A particle in a polyomino of 16 squares

· A B C D
E F G H I
J K L M ·
N O P · ·

A to P are unit squares. Bound the lowest eigenvalue λ of the continuum −∇² in the lettered region, with ψ = 0 on its walls. Is the five-point finite-difference eigenvalue a bound here?

Bounds are rounded outwards (lower ones down, upper ones up). Gaps and percentages come from the printed bounds.

Enlarging the region lowers λ, so the enclosing 5×4 box gives λ ≥ π²(1/25 + 1/16) ≥ 1.011. Rounding it into a disc of the same area 16 also lowers it (Faber–Krahn), so λ ≥ 2.4048²π/16 ≥ 1.135. Along a wall-to-wall chord of length ℓ, the kinetic energy is at least π²/ℓ² per unit probability. Summed over the axis-parallel chords through a point, 1/ℓ² is 1/25 + 1/16 = 41/400 in F and G; 1/16 + 1/16 = 1/8 in A, B, K and L; 1/25 + 1/9 = 34/225 in E and H; 1/16 + 1/9 = 25/144 in C, J, M, O and P; 1/9 + 1/9 = 2/9 in N; 1/25 + 1/4 = 29/100 in I; and no less in D. So λ ≥ 41π²/400 ≥ 1.011.

The inscribed 3×3 rectangle ABCFGHKLM gives λ ≤ 2π²/9 ≤ 2.194. A better trial state mixes the normalized ground states of four rectangles, each extended by zero: u₁ on ABCFGHKLM (3×3, level 2.194), u₂ on EFGJKLNOP (3×3, level 2.194), u₃ on ABCDFGHI (4×2, level 3.085) and u₄ on EFGHJKLM (4×2, level 3.085). Where they overlap, (∫uᵢuⱼ, ∫∇uᵢ·∇uⱼ) is (0.370, 0.0771) for u₁u₂; (0.722, 1.24) for u₁u₃, u₁u₄ and u₂u₄; (0.0823, −0.309) for u₂u₃; (0.240, −0.533) for u₃u₄. These are rounded to the safe side, and ψ = 8u₁ + 10u₂ + 3u₃ + u₄ has ∫ψ² ≥ 300.226 and ∫|∇ψ|² ≤ 485.424, so λ ≤ 1.617.

Hersch's method gives each shared edge its own number p, and adds p∫ψ² over that edge to the energy on one side and −p∫ψ² on the other, which changes nothing in total. Each square then separates into intervals with these Robin coefficients at their ends (∞ at walls), and λ is at least the lowest square's level. The table gives each interval's two coefficients and its ground state, with rounded constants and coordinates measured within the square, and adds up the exact levels, each rounded down.

square | x ends: ground state | y ends: ground state | level ≥
A | (∞, −0.27): sin(1.38x) | (−1.17, ∞): sinh(0.726(1−y)) | 1.896 − 0.528 = 1.368
B | (0.27, 0.34): cos(0.761x − 0.34) | (−0.72, ∞): sin(0.891(1−y)) | 0.579 + 0.794 = 1.373
C | (−0.34, 0.96): sin(0.493(1−x) + 0.47) | (−0.6, ∞): sin(1.05(1−y)) | 0.242 + 1.108 = 1.350
D | (−0.96, ∞): sin(0.345(1−x)) | (−0.55, ∞): sin(1.11(1−y)) | 0.119 + 1.234 = 1.353
E | (∞, −1.25): sinh(0.888x) | (−0.16, ∞): sin(1.46(1−y)) | −0.789 + 2.136 = 1.347
F | (1.25, −0.18): sin(0.785x + 0.56) | (−0.07, 1.17): cos(0.857y + 0.081) | 0.615 + 0.734 = 1.349
G | (0.18, 0.47): cos(0.774x − 0.23) | (0.15, 0.72): cos(0.865y − 0.17) | 0.599 + 0.749 = 1.348
H | (−0.47, 1.62): sin(0.529(1−x) + 0.32) | (0.58, 0.6): cos(1.04y − 0.51) | 0.279 + 1.072 = 1.351
I | (−1.62, ∞): sinh(1.45(1−x)) | (∞, 0.55): sin(1.86y) | −2.107 + 3.454 = 1.347
J | (∞, −0.8): sin(0.759x) | (0.75, 0.16): cos(0.883y − 0.70) | 0.576 + 0.780 = 1.356
K | (0.8, 0.02): cos(0.806x − 0.78) | (0.78, 0.07): cos(0.835y − 0.75) | 0.650 + 0.697 = 1.347
L | (−0.02, 0.93): cos(0.822x + 0.024) | (1.28, −0.15): sin(0.820y + 0.57) | 0.676 + 0.672 = 1.348
M | (−0.93, ∞): sin(0.455(1−x)) | (∞, −0.58): sin(1.08y) | 0.207 + 1.159 = 1.366
N | (∞, −0.77): sin(0.812x) | (∞, −0.75): sin(0.845y) | 0.659 + 0.713 = 1.372
O | (0.77, 0.11): cos(0.859x − 0.73) | (∞, −0.78): sin(0.795y) | 0.737 + 0.631 = 1.368
P | (−0.11, ∞): sin(1.50(1−x)) | (∞, −1.28): sinh(0.943y) | 2.242 − 0.889 = 1.353

Hence λ ≥ 1.347, set by E, I and K. Subdividing tightens this. Each row below uses the optimal p on its grid for the lower bound, and Rayleigh–Ritz with piecewise biquadratic functions for the upper one. Graded parts grow as 1:3:5:… from both ends.

parts per side | numbers p | functions | lower | upper | gap/upper | time
1 | 23 | 47 | 1.352 | 1.450 | 6.8% | 8 ms
2 equal | 110 | 221 | 1.392 | 1.441 | 3.4% | 20 ms
4 equal | 476 | 953 | 1.415 | 1.437 | 1.5% | 50 ms
8 equal | 1976 | 3953 | 1.4260 | 1.4355 | 0.66% | 0.2 s
8 graded | 1976 | 3953 | 1.4294 | 1.4348 | 0.38% | 0.2 s
16 graded | 8048 | 16097 | 1.4330 | 1.4346 | 0.11% | 1.1 s

The certificate's 1.347 closes 71% of the gap between Faber–Krahn's 1.135 and the upper bound 1.4346.

On a box, the five-point Laplacian always underestimates λ. On this region it gives, in floating point:

spacing | inner points | eigenvalue | verdict
1/2 | 47 | 1.4788 | too high
1/3 | 118 | 1.4634 | too high
1/4 | 221 | 1.4553 | too high
1/6 | 523 | 1.4474 | too high
1/8 | 953 | 1.4436 | too high
1/12 | 2197 | 1.4400 | too high
1/16 | 3953 | 1.4383 | too high
1/24 | 9001 | 1.4368 | too high

So it is not a lower bound here.